Entropy of a five-colour vertex model on the square lattice

Each edge of the infinite square lattice has one of the colours a, b, c, d, e. Counting the distinct colours on its four edges, a vertex has Boltzmann weight 1 with two colours; and is otherwise forbidden. Bound κ = lim Z^(1/N), where Z sums these weights on a rectangle of N vertices, with the outgoing edges free. The entropy per vertex is ln κ.

Bounds are rounded outwards (lower ones down, upper ones up). Gaps and percentages come from the printed numbers.

Let λₙ and μₙ be the growth factors of Z per row on an open strip and on a cylinder, with rows of n vertices. Building Z column by column instead uses a matrix S that is symmetric, because the weights are mirror symmetric. Rayleigh's principle for S, with half of a strip as trial vector, gives κ^(n−m) ≥ λₙ/λₘ for even m < n, and tr Sⁿ gives κⁿ ≤ μₙ for even n (Calkin–Wilf).

Each growth factor is the top eigenvalue of a transfer matrix T, in which a row stands for the n edges that lead to the next. Rows equivalent under spatial symmetry or any permutation of the states form one class. Entry (i, j) sums the weights of all rows of class j that can follow one of class i. Rows that are forbidden, or that nothing can follow, are left out.

With no vertices a row is one free edge, so λ₀ = 5.
Strip of 1, on a alone: λ₁ = 28.
Strip of 2, on aa, ab: T = [64 144; 36 108], so λ₂ = 86 + 2√1417 ≈ 161.29.
Cylinder of 2, joined both ways round, on aa, ab: T = [28 36; 9 27], so μ₂ = (55 + √1297)/2 ≈ 45.507.
Strip of 3, on aaa, aab, aba, abc: T = [144 608 240 480; 76 440 164 408; 60 328 180 264; 40 272 88 304] maps (31, 22, 17, 14) to (28640, 20536, 15832, 12976), so 28640/31 ≤ λ₃ ≤ 20536/22. Numerically, λ₃ ≈ 930.20.
Cylinder of 3, on aaa, aab, abc: T = [48 240 96; 20 148 72; 8 72 48] maps (17, 10, 5) to (3696, 2180, 1096), so 3696/17 ≤ μ₃ ≤ 1096/5. Numerically, μ₃ ≈ 218.11.
Cylinder of 4, on aaaa, aaab, aabb, aabc, abab, abac, abcd: T = [116 656 352 912 84 288 216; 41 372 164 540 77 264 126; 44 328 208 624 64 264 132; 19 180 104 428 31 144 102; 21 308 128 372 87 228 24; 12 176 88 288 38 156 74; 9 84 44 204 4 74 77] maps (56, 32, 33, 19, 24, 16, 9) to (65000, 37078, 38628, 22354, 28276, 18754, 10493), so 37078/32 ≤ μ₄ ≤ 28276/24. Numerically, μ₄ ≈ 1168.8.

Each eigenvalue lies between a Rayleigh quotient and the largest ratio (Tv)ᵢ/vᵢ of a positive vector (Collatz–Wielandt), and what follows uses those enclosures unrounded, or the exact values. The table takes the best m, and gives the least gap so far in ln κ over the entropy, Δ ≈ 1.75 per vertex. The time at n = 5 includes finding μ₅.
n | m | κ ≥ | κ ≤ | gap/Δ | time
1 | 0 | 5.6000 | – | – | <0.01 s
2 | 0 | 5.6795 | 6.7459 | 9.8% | <0.01 s
3 | 2 | 5.7674 | – | 9.0% | <0.01 s
4 | 2 | 5.7678 | 5.8470 | 0.78% | 0.02 s
5 | 4 | 5.7683 | – | 0.77% | 0.08 s
6 | 4 | 5.7683 | 5.7788 | 0.10% | 0.5 s
7 | 6 | 5.7683 | – | 0.10% | 0.5 s
8 | 6 | 5.7683 | 5.7701 | 0.018% | 26 s

Altogether 1.75237 ≤ ln κ ≤ 1.75269. Averaging each vertex weight independently, like Pauling, gives κ ≈ 25 × 140/625 = 5.6000, whose logarithm lies 1.7% of Δ below the lower bound.